How strongly can an electron–hole liquid bind?

Electrons of charge −1 and principal masses 1, 1 and 5 neutralize holes of charge 1 and mass 1, in three dimensions, with Coulomb forces, in Hartree units. Both are fermions, whose numbers of flavours (spins and valleys, electrons first) are (4, 4), (4, 8), (6, 4), (8, 8) or (12, 2). We bound e, the least energy per hole over all numbers of particles.

The ratios of lower to upper bounds come from the printed numbers, and are rounded up.

Freeze one species, and let the other, with ν flavours and density ρ, move among them. By the Lieb–Thirring inequality its kinetic energy is at least K∫ρ^(5/3), with K = 0.3(6π²/(1.456ν))^(2/3)/m, where the geometric mean mass m is 1.71 for electrons and 1 for holes. Each step is rounded to the safe side.

Baxter's inequality bounds the whole Coulomb energy by −pΣ1/Dᵢ, Dᵢ being a moving particle's distance to the nearest frozen one, and p = 3. Add and subtract μ for each moving particle. Minimizing over ρ, the well (p/r − μ)₊ around each frozen particle costs at most w/√μ, with w = (π²/2)(0.6/K)^(3/2)p³. So e ≥ −μ − w/√μ.

Flavours | (4, 4) | (4, 8) | (6, 4) | (8, 8) | (12, 2)
electrons move: K | 0.8234 | 0.8234 | 0.6283 | 0.5187 | 0.3958
w | 82.88 | 82.88 | 124.4 | 165.8 | 248.7
best μ | 12.0 | 12.0 | 15.7 | 19.0 | 24.9
e ≥ | −36.0 | −36.0 | −47.1 | −57.1 | −74.8
holes move: K | 1.408 | 0.8869 | 1.408 | 0.8869 | 2.235
w | 37.07 | 74.14 | 37.07 | 74.14 | 18.54
best μ | 7.00 | 11.1 | 7.00 | 11.1 | 4.41
e ≥ | −21.1 | −33.4 | −21.1 | −33.4 | −13.3

Thomas–Fermi theory keeps the screening. By Teller's theorem its molecules lie above their separate atoms. For an atom of charge z, any screened potential zχ(br)/r with χ(0) = 1 gives E ≥ −1.6π(0.6/K)^(3/2)z^(5/2)I/√b − z²bJ/2, with I = ∫χ^(5/2)dy/√y and J = ∫χ′²dy. The best b turns that into −cz^(7/3)/K.

χ(y) | I, a Beta function | J | c ≤
(1 − y)⁵, cut at 1 | B(1/2, 27/2) = 0.4869 | 25/9 | 2.298
(1 − y)⁶, cut at 1 | B(1/2, 16) = 0.4466 | 36/11 | 2.291
(1 + y)^(−1/2) | B(1/2, 3/4) = 2.396 | 1/8 | 2.365
(1 + y)^(−4) | B(1/2, 19/2) = 0.5827 | 16/9 | 2.232

By the Lieb–Oxford inequality, exchange and correlation gain at most 1.64∫ρ^(4/3). A share x of the kinetic energy caps that at 1.64²/(4xK) for each moving particle. So e ≥ −a/(1 − x) − s/x, which at best is −(√a + √s)², with the atoms' a = 2.232/K and s = 0.6724/K. Finally, split H = (T₁ + θV) + (T₂ + (1 − θ)V) to use both kinetic energies. Bounds −A and −B go with the coupling's square, so e ≥ −θ²A − (1 − θ)²B, or −AB/(A + B) at best.

Flavours | (4, 4) | (4, 8) | (6, 4) | (8, 8) | (12, 2)
electrons move: a | 2.711 | 2.711 | 3.553 | 4.304 | 5.640
s | 0.8167 | 0.8167 | 1.071 | 1.297 | 1.699
e ≥ | −6.51 | −6.51 | −8.53 | −10.4 | −13.6
holes move: a | 1.586 | 2.517 | 1.586 | 2.517 | 0.9987
s | 0.4776 | 0.7582 | 0.4776 | 0.7582 | 0.3009
e ≥ | −3.81 | −6.04 | −3.81 | −6.04 | −2.40
electrons' θ, by Teller | 0.37 | 0.48 | 0.31 | 0.37 | 0.15
e ≥, both, by Baxter | −13.4 | −17.4 | −14.6 | −21.1 | −11.3
e ≥, both, by Teller | −2.41 | −3.14 | −2.64 | −3.83 | −2.04

From above, distant excitons with a spherical 1s orbital and the direction-averaged reduced mass 15/26 give e ≤ −0.2884. Fermi seas at hole density n give tn^(2/3) − un^(1/3), or −u²/(4t) at best.

Flavours | (4, 4) | (4, 8) | (6, 4) | (8, 8) | (12, 2)
t, kinetic | 2.867 | 2.198 | 2.616 | 1.806 | 3.380
u, exchange | 1.141 | 1.020 | 1.070 | 0.9056 | 1.123
e ≤, seas | −0.113 | −0.118 | −0.109 | −0.113 | −0.0932
best lower/best upper | 8.36 | 10.9 | 9.16 | 13.3 | 7.08

So the matter is stable, and its binding is known to within a factor that runs from 7.08 to 13.3.